# A lower bound from local energies: the π and unpaired electrons of the radical cation of performic acid with its O1–C–O3–O4 dihedral at 0°

CH₂O₃⁺, the radical cation of performic acid (SMILES O=COO, with its heavy atoms numbered from the left), turned about its C–O3 bond so that the dihedral O1–C–O3–O4 is 0° (from 17°). Bond lengths in Å: O1–C 1.17. We keep 5 electrons in 4 atom-centred combinations of ROHF/cc-pVDZ orbitals of the doublet, and freeze the other 26. They are 1 = p(O1), 2 = p(C), 3 = p(O3), 4 = p′(O1). Only the Coulomb integrals (pp|qq) and the larger exchange integrals (pq|pq) are kept, and the mean field of the others is included in h.

H = Σ h_pq E_pq + ½ Σ (pq|rs) (E_pq E_rs − δ_qr E_ps), where E_pq = a†_p↑ a_q↑ + a†_p↓ a_q↓. It is defined by these rounded integrals, in units of 5 millihartree, with h_pq = h_qp and (pq|rs) = (qp|rs) = (rs|pq). Any others are zero.
h11 = −565, h22 = −440, h33 = −471, h44 = −559, h12 = −37, h13 = 6, h23 = −29
(11|11) = 169, (11|22) = 78, (11|33) = 45, (11|44) = 143, (22|22) = 132, (22|33) = 72, (22|44) = 77, (33|33) = 166, (33|44) = 50, (44|44) = 150
(14|14) = 8

Proved bounds are rounded outwards, and the gaps between them come from the printed numbers. Means, estimates and other approximate numbers below are rounded one at a time, so a list of them can miss its exact total in the last digit, and one that shows as zero may just be small. The bounds and gains that are used to compare choices come from unrounded coefficients, so a proof with rounded ones can differ from them. Choices that are combined are tuned again together, so their gains do not simply add.

The aim is to bound the lowest energy E with three up and two down electrons from below, using only a guess at the sizes of the ground state's amplitudes.

## A trial state

For an upper bound use a Gutzwiller state ψ. Start from the determinant with these molecular orbitals, given as unnormalized combinations of orbitals 1 to 4:
two electrons in each of (25, 8, −1, 0) and (−1, 6, 25, 0)
one up electron in (0, 0, 0, 1)
Expand it in occupations of the original orbitals, and multiply each term by g_p for every doubly occupied p, with g = (0.6, 0.9, 0.55, 1).
Let z1 be the number of electrons in orbital 1 minus one, m1 its up electrons minus its down electrons, and so on. Summing exactly over the determinants of ψ gives, after rounding,
⟨z⟩ ≈ (0.65, −0.40, 0.75, 0.00)
⟨z²⟩ ≈ (0.67, 0.53, 0.76, 0.00)
The off-diagonal elements of h contribute −88.15 to its energy and the rest of H −1717.40, both rounded up, so E ≤ −1805.55.

## One square for each pair of determinants

Choose any positive number u_I for each determinant I. If H connects I and J by the element t, take the vector v = u_J |I⟩ ± u_I |J⟩, with the sign of t. The nonnegative operator |t| v v†/(u_I u_J) has that same element, and has |t| u_J/u_I and |t| u_I/u_J on its diagonal. Subtracting one of these for every such pair leaves a diagonal operator, with the values
e_I = H_II − Σ_J |H_IJ| u_J/u_I, summed over J ≠ I.
So E is at least the lowest of these local energies, which is Barta's inequality. The off-diagonal elements of H are the h_pq, for an electron that moves between p and q, and the exchange integrals (pq|pq), for two opposite spins that change places or a pair that moves. Measure the local energies from −1741, the lowest H_II, and write a determinant by what each orbital holds.

Taking every u = 1 gives Gershgorin's bound.

The lowest local energies are those of these determinants, and of any with the same sum:
|↑022⟩: 0 − 2·29 − 37 − 6 = −101
|202↑⟩: 3 − 2·37 − 2·29 = −129
|↑↓↑2⟩: 24 − 2·37 − 2·29 = −108
So E ≥ −1741 − 129 = −1870. The mean local energy, weighted by u², is about −4.63.
That mean is the energy of u itself when the signs are ignored, so no choice of u can give a bound above it.

## Improving the guess

Raising u for a determinant raises its own local energy and lowers its neighbours'. So u should grow where the local energy is lowest. Take u to be a product of factors g^f, like a Jastrow factor, where each f is a simple function of the occupations. These are the families to try:
- each orbital's charge: z1, z2, z3, z4
- Gutzwiller factors: z1², z2², z3², z4²
- each orbital's spin: m1, m2, m3, m4
- spins across the strong hops: m1 m2, m2 m3
- charges across the strong hops: z1 z2, z2 z3
- both ends of a strong hop charged: z1² z2², z2² z3²
- other pairs of charges: z1 z3, z1 z4, z2 z4, z3 z4
- other coupled spins: m1 m3, m1 m4
A family is promising if it accounts for much of the variation in the local energy. So each round shows the share of its variance, weighted by u², that a least-squares fit gains from the family. But the bound depends only on the lowest local energies, so a family helps only if it tells those determinants from their neighbours. The last column is the lowest local energy with that family added, when all the g are tuned to make it highest (computed, not proved). We take the best by that column, for up to four rounds. After each choice we tune the g with a preference for values near 1, round them, and then adjust them in steps of 0.01 to raise the bound. That preference, as well as the rounding, can leave the bound below the value in the table.

## Round 1

| family | share of the variance | lowest local energy |
| --- | --- | --- |
| each orbital's charge | 50% | −109.7 |
| Gutzwiller factors | 26% | −118.9 |
| each orbital's spin | 2% | −129.0 |
| spins across the strong hops | 15% | −121.7 |
| charges across the strong hops | 15% | −114.7 |
| both ends of a strong hop charged | 14% | −114.7 |
| other pairs of charges | 81% | −108.0 |
| other coupled spins | 0% | −129.0 |

Take other pairs of charges. Tuning, rounding and adjusting the g gives
u = 1.19^(z1 z3)

The lowest local energies are those of these determinants, and of any with the same sum, where the ratios are shown rounded:
|↑022⟩: 0 − 64·1.0000 − 37·0.8403 ≈ −95.09
|202↑⟩: 3 − 132·0.8403 ≈ −107.92
|↑↓↑2⟩: 24 − 132·1.00 ≈ −108.00
So E ≥ −1741 − 108 = −1849. The mean local energy, weighted by u², is about −11.65.

## Round 2

| family | share of the variance | lowest local energy |
| --- | --- | --- |
| each orbital's charge | 7% | −108.0 |
| Gutzwiller factors | 17% | −75.0 |
| each orbital's spin | 1% | −91.9 |
| spins across the strong hops | 12% | −72.1 |
| charges across the strong hops | 5% | −80.1 |
| both ends of a strong hop charged | 7% | −84.2 |
| other coupled spins | 1% | −83.7 |

Take spins across the strong hops. Tuning, rounding and adjusting the g gives
u = 2.3^(z1 z3) · 0.73^(z1 z4) · 0.95^(z2 z4) · 1.79^(z3 z4) · 0.71^(m1 m2) · 0.84^(m2 m3)

The lowest local energies are those of these determinants, and of any with the same sum, where the ratios are shown rounded:
|202↑⟩: 3 − 74·0.6124 − 58·0.5176 ≈ −72.34
|↑↓2↑⟩: 25 − 37·1.6330 − 29·0.7100 − 37·0.3087 − 6·0.8452 ≈ −72.50
|20↑2⟩: 87 − 37·2.1820 − 37·1.5396 − 6·2.4521 − 29·0.2308 ≈ −72.11
So E ≥ −1741 − 72.51 = −1813.51. The mean local energy, weighted by u², is about −39.86.

## Round 3

| family | share of the variance | lowest local energy |
| --- | --- | --- |
| each orbital's charge | 24% | −66.0 |
| Gutzwiller factors | 24% | −66.8 |
| each orbital's spin | 8% | −71.0 |
| charges across the strong hops | 3% | −70.1 |
| both ends of a strong hop charged | 2% | −70.6 |
| other coupled spins | 3% | −70.1 |

Take each orbital's charge. Tuning, rounding and adjusting the g gives
u = 1.78^(z1 z3) · 0.83^(z1 z4) · 1.07^(z2 z4) · 1.22^(z3 z4) · 0.72^(m1 m2) · 0.72^(m2 m3) · 0.99^(z1) · 0.74^(z2) · 1.29^(z3) · 1.07^(z4)

The lowest local energies are those of these determinants, and of any with the same sum, where the ratios are shown rounded:
|202↑⟩: 3 − 74·0.5832 − 58·0.4476 ≈ −66.12
|↑↓2↑⟩: 25 − 37·1.715 − 29·0.413 − 37·0.302 − 6·0.767 ≈ −66.21
|2↑↓↑⟩: 33 − 29·2.23414 − 37·0.53818 − 6·1.30303 − 29·0.23204 ≈ −66.25
So E ≥ −1741 − 66.26 = −1807.26. The mean local energy, weighted by u², is about −48.38.

## Round 4

| family | share of the variance | lowest local energy |
| --- | --- | --- |
| Gutzwiller factors | 0% | −66.0 |
| each orbital's spin | 9% | −64.9 |
| charges across the strong hops | 0% | −66.0 |
| both ends of a strong hop charged | 0% | −66.0 |
| other coupled spins | 9% | −65.4 |

Take each orbital's spin. Tuning, rounding and adjusting the g gives
u = 1.76^(z1 z3) · 0.81^(z1 z4) · 1.08^(z2 z4) · 1.24^(z3 z4) · 0.73^(m1 m2) · 0.71^(m2 m3) · 0.73^(z2) · 1.29^(z3) · 1.08^(z4) · 0.86^(m1) · 0.83^(m2) · 0.83^(m3) · 1.7^(m4)

The lowest local energies are those of these determinants, and of any with the same sum, where the ratios are shown rounded:
|↑022⟩: 0 − 29·0.9509 − 37·0.5337 − 29·0.5068 − 6·0.4887 ≈ −64.95
|202↑⟩: 3 − 58·0.45286 − 37·0.58872 − 37·0.54836 ≈ −65.34
|↑↓2↑⟩: 25 − 37·1.699 − 29·0.413 − 37·0.292 − 6·0.769 ≈ −65.26
So E ≥ −1741 − 65.34 = −1806.34. The mean local energy, weighted by u², is about −59.16.

## Where the slack is

The bound is about 0.79 below the upper bound. In ψ the squares account for 0.27 of that, and local energies above the lowest for 0.51. Rounding accounts for the remaining 0.01. A perfect u would give about −1805.77 (computed, not proved), which is the lowest energy if every off-diagonal element of H is made negative. That is E itself, to these digits, so the fermions' signs cost nothing here.

## Result

So −1806.34 ≤ E ≤ −1805.55 is proved for this Hamiltonian. The window is 0.79 wide (about 4.0 millihartree). Diagonalizing in floating point gives E ≈ −1805.77, which isn't part of the proof.

# The same method for two C–H σ bonds and one Ti–C π bond of Ti(CH₂)H⁺ with its C–H3 and C–H4 bonds stretched to 1.65 Å

Ti(CH₂)H⁺, linear at the metal, with its C–H3 and C–H4 bonds stretched from 1.09 to 1.65 Å. Bond lengths in Å: Ti–C 1.87. We keep 6 electrons in 6 atom-centred combinations of RHF/def2-SVP orbitals, and freeze the other 24. They are 1 = sp(C→H3), 2 = s(H3), 3 = sp(C→H4), 4 = s(H4), 5 = dxz(Ti), 6 = px(C). Only the Coulomb integrals (pp|qq) and the larger exchange integrals (pq|pq) are kept, and the mean field of the others is included in h. Off-diagonal elements of h that are smaller than 30 millihartree are dropped.

H = Σ h_pq E_pq + ½ Σ (pq|rs) (E_pq E_rs − δ_qr E_ps), where E_pq = a†_p↑ a_q↑ + a†_p↓ a_q↓. It is defined by these rounded integrals, in units of 10 millihartree, with h_pq = h_qp and (pq|rs) = (qp|rs) = (rs|pq). Any others are zero.
h11 = −262, h22 = −190, h33 = −262, h44 = −190, h55 = −204, h66 = −252, h12 = −17, h13 = −4, h34 = −17, h56 = −8
(11|11) = 67, (11|22) = 36, (11|33) = 56, (11|44) = 28, (11|55) = 27, (11|66) = 55, (22|22) = 70, (22|33) = 28, (22|44) = 19, (22|55) = 18, (22|66) = 29, (33|33) = 67, (33|44) = 36, (33|55) = 27, (33|66) = 55, (44|44) = 70, (44|55) = 18, (44|66) = 29, (55|55) = 64, (55|66) = 28, (66|66) = 60
(13|13) = 5, (16|16) = 4, (36|36) = 4

The aim is to bound the lowest energy E with three up and three down electrons from below, using only a guess at the sizes of the ground state's amplitudes.

## A trial state

For an upper bound use a Gutzwiller state ψ. Start from the determinant with these molecular orbitals, given as unnormalized combinations of orbitals 1 to 6:
two electrons in each of (15, 20, 1, −1, 0, 0), (1, −1, 15, 20, 0, 0) and (0, 0, 0, 0, 2, 1)
Expand it in occupations of the original orbitals, and multiply each term by g_p for every doubly occupied p, with g = (1, 0.4, 1, 0.4, 0.45, 0.45).
Summing exactly over the determinants of ψ gives, after rounding,
⟨z⟩ ≈ (0.10, −0.10, 0.10, −0.10, 0.27, −0.27)
⟨z²⟩ ≈ (0.30, 0.30, 0.30, 0.30, 0.30, 0.30)
The off-diagonal elements of h contribute −74.39 to its energy and the rest of H −855.90, both rounded up, so E ≤ −930.29.

## One square for each pair of determinants

The off-diagonal elements of H are the h_pq, for an electron that moves between p and q, and the exchange integrals (pq|pq), for two opposite spins that change places or a pair that moves. Measure the local energies from −884, the lowest H_II, and write a determinant by what each orbital holds.

Taking every u = 1 gives Gershgorin's bound.

The lowest local energies are those of these determinants, and of any with the same sum:
|↑↓↑↓↓↑⟩: 0 − 4·17 − 2·8 = −84
|↑↓↑↓↑↓⟩: 8 − 4·17 − 2·8 − 2·4 = −84
|↑↓↓↑↑↓⟩: 9 − 4·17 − 2·8 − 3·4 − 5 = −92
So E ≥ −884 − 92 = −976. The mean local energy, weighted by u², is about −1.48.

## Improving the guess

Take u to be a product of factors g^f, like a Jastrow factor, where each f is a simple function of the occupations. These are the families to try:
- each orbital's charge: z1, z2, z3, z4, z5, z6
- Gutzwiller factors: z1², z2², z3², z4², z5², z6²
- spins across the strong hops: m1 m2, m3 m4, m5 m6
- charges across the strong hops: z1 z2, z3 z4, z5 z6
- both ends of a strong hop charged: z1² z2², z3² z4², z5² z6²
- other pairs of charges: z1 z3, z1 z4, z1 z6, z2 z6, z3 z6, z4 z6
- other coupled spins: m1 m3, m1 m6, m3 m6
The last column is the lowest local energy with that family added, when all the g are tuned to make it highest (computed, not proved).

## Round 1

| family | share of the variance | lowest local energy |
| --- | --- | --- |
| each orbital's charge | 23% | −92.0 |
| Gutzwiller factors | 43% | −69.2 |
| spins across the strong hops | 19% | −66.1 |
| charges across the strong hops | 9% | −75.1 |
| both ends of a strong hop charged | 15% | −71.5 |
| other pairs of charges | 16% | −87.7 |
| other coupled spins | 1% | −87.9 |

Take spins across the strong hops. Tuning, rounding and adjusting the g gives
u = 0.74^(m1 m2) · 0.74^(m3 m4) · 0.99^(m5 m6)

The lowest local energies are those of these determinants, and of any with the same sum, where the ratios are shown rounded:
|↑↓↑↓↓↑⟩: 0 − 68·0.74 − 16·0.99 ≈ −66.16
|20↑↓20⟩: 28 − 34·1.3514 − 38·0.7400 − 16·1.0101 − 4·1.0000 ≈ −66.23
|0220↑↓⟩: 55 − 68·1.35135 − 16·0.99000 − 13·1.00000 ≈ −65.73
So E ≥ −884 − 66.23 = −950.23. The mean local energy, weighted by u², is about −8.80.

## Round 2

| family | share of the variance | lowest local energy |
| --- | --- | --- |
| each orbital's charge | 24% | −60.1 |
| Gutzwiller factors | 23% | −65.7 |
| charges across the strong hops | 18% | −63.9 |
| both ends of a strong hop charged | 7% | −65.5 |
| other pairs of charges | 14% | −56.9 |
| other coupled spins | 0% | −65.7 |

Take other pairs of charges. Tuning, rounding and adjusting the g gives
u = 0.68^(m1 m2) · 0.68^(m3 m4) · 0.68^(m5 m6) · 0.91^(z1 z3) · 1.1^(z1 z4) · 1.31^(z1 z6) · 1.67^(z2 z6) · 1.27^(z3 z6) · 1.61^(z4 z6)

The lowest local energies are those of these determinants, and of any with the same sum, where the ratios are shown rounded:
|↑↓↑↓↓↑⟩: 0 − 84·0.68 ≈ −57.12
|↑↓↑↓20⟩: 14 − 16·1.4706 − 17·0.8669 − 17·0.8620 − 17·0.5364 − 17·0.5334 ≈ −57.11
|↑↓↓↑20⟩: 19 − 16·1.4706 − 17·0.8669 − 17·0.8620 − 17·0.5364 − 17·0.5334 − 4·0.5241 − 4·0.4926 − 5·0.2138 ≈ −57.24
So E ≥ −884 − 57.25 = −941.25. The mean local energy, weighted by u², is about −20.14.

## Round 3

| family | share of the variance | lowest local energy |
| --- | --- | --- |
| each orbital's charge | 25% | −54.6 |
| Gutzwiller factors | 22% | −56.5 |
| charges across the strong hops | 17% | −56.6 |
| both ends of a strong hop charged | 0% | −56.8 |
| other coupled spins | 1% | −55.7 |

Take each orbital's charge. Tuning, rounding and adjusting the g gives
u = 0.65^(m1 m2) · 0.65^(m3 m4) · 0.59^(m5 m6) · 0.89^(z1 z3) · 1.08^(z1 z4) · 1.01^(z1 z6) · 1.21^(z2 z6) · 0.97^(z3 z6) · 1.18^(z4 z6) · 1.1^(z1) · 0.99^(z2) · 1.05^(z3) · 0.96^(z4) · 1.18^(z5) · 0.76^(z6)

The lowest local energies are those of these determinants, and of any with the same sum, where the ratios are shown rounded:
|↑↓↑↓↓↑⟩: 0 − 17·0.7222 − 17·0.7109 − 17·0.5943 − 17·0.5850 − 8·0.9161 − 8·0.3800 ≈ −54.78
|0↑20↓2⟩: 43 − 34·1.4101 − 8·1.9077 − 17·0.7643 − 4·2.1053 − 4·1.3829 − 5·1.0201 − 4·0.5843 ≈ −54.59
|022020⟩: 65 − 34·1.6876 − 34·0.9529 − 16·1.0751 − 8·0.8291 − 5·0.8679 − 4·0.4278 ≈ −54.66
So E ≥ −884 − 54.78 = −938.78. The mean local energy, weighted by u², is about −24.91.

## Round 4

| family | share of the variance | lowest local energy |
| --- | --- | --- |
| Gutzwiller factors | 25% | −53.0 |
| charges across the strong hops | 23% | −54.2 |
| both ends of a strong hop charged | 0% | −54.0 |
| other coupled spins | 1% | −52.3 |

Take other coupled spins. Tuning, rounding and adjusting the g gives
u = 0.67^(m1 m2) · 0.66^(m3 m4) · 0.58^(m5 m6) · 0.91^(z1 z3) · 1.1^(z1 z4) · 1.01^(z1 z6) · 1.2^(z2 z6) · 0.94^(z3 z6) · 1.12^(z4 z6) · 1.1^(z1) · 0.97^(z2) · 1.04^(z3) · 0.92^(z4) · 1.26^(z5) · 0.77^(z6) · 1.05^(m1 m6) · 1.05^(m3 m6)

The lowest local energies are those of these determinants, and of any with the same sum, where the ratios are shown rounded:
|↑↓↑↓↓↑⟩: 0 − 17·0.7236 − 17·0.7106 − 17·0.5627 − 17·0.5560 − 8·0.8609 − 8·0.3215 ≈ −52.86
|200↑↓2⟩: 43 − 34·1.423 − 8·1.828 − 17·0.785 − 4·2.132 − 4·1.213 − 5·0.774 − 4·0.528 ≈ −52.71
|200220⟩: 65 − 34·1.6883 − 34·0.9164 − 16·1.0566 − 8·0.8404 − 5·0.8529 − 4·0.3306 ≈ −52.78
So E ≥ −884 − 52.86 = −936.86. The mean local energy, weighted by u², is about −25.72.

## Where the slack is

The bound is about 6.57 below the upper bound. In ψ the squares account for 3.54 of that, and local energies above the lowest for 3.03. A perfect u would give about −931.63 (computed, not proved), which is the lowest energy if every off-diagonal element of H is made negative. The rest of the way to E is the price of ignoring the signs, which can't all be favourable around every loop of moves.

## Result

So −936.86 ≤ E ≤ −930.29 is proved for this Hamiltonian. The window is 6.57 wide (about 66 millihartree). Diagonalizing in floating point gives E ≈ −931.48, which isn't part of the proof.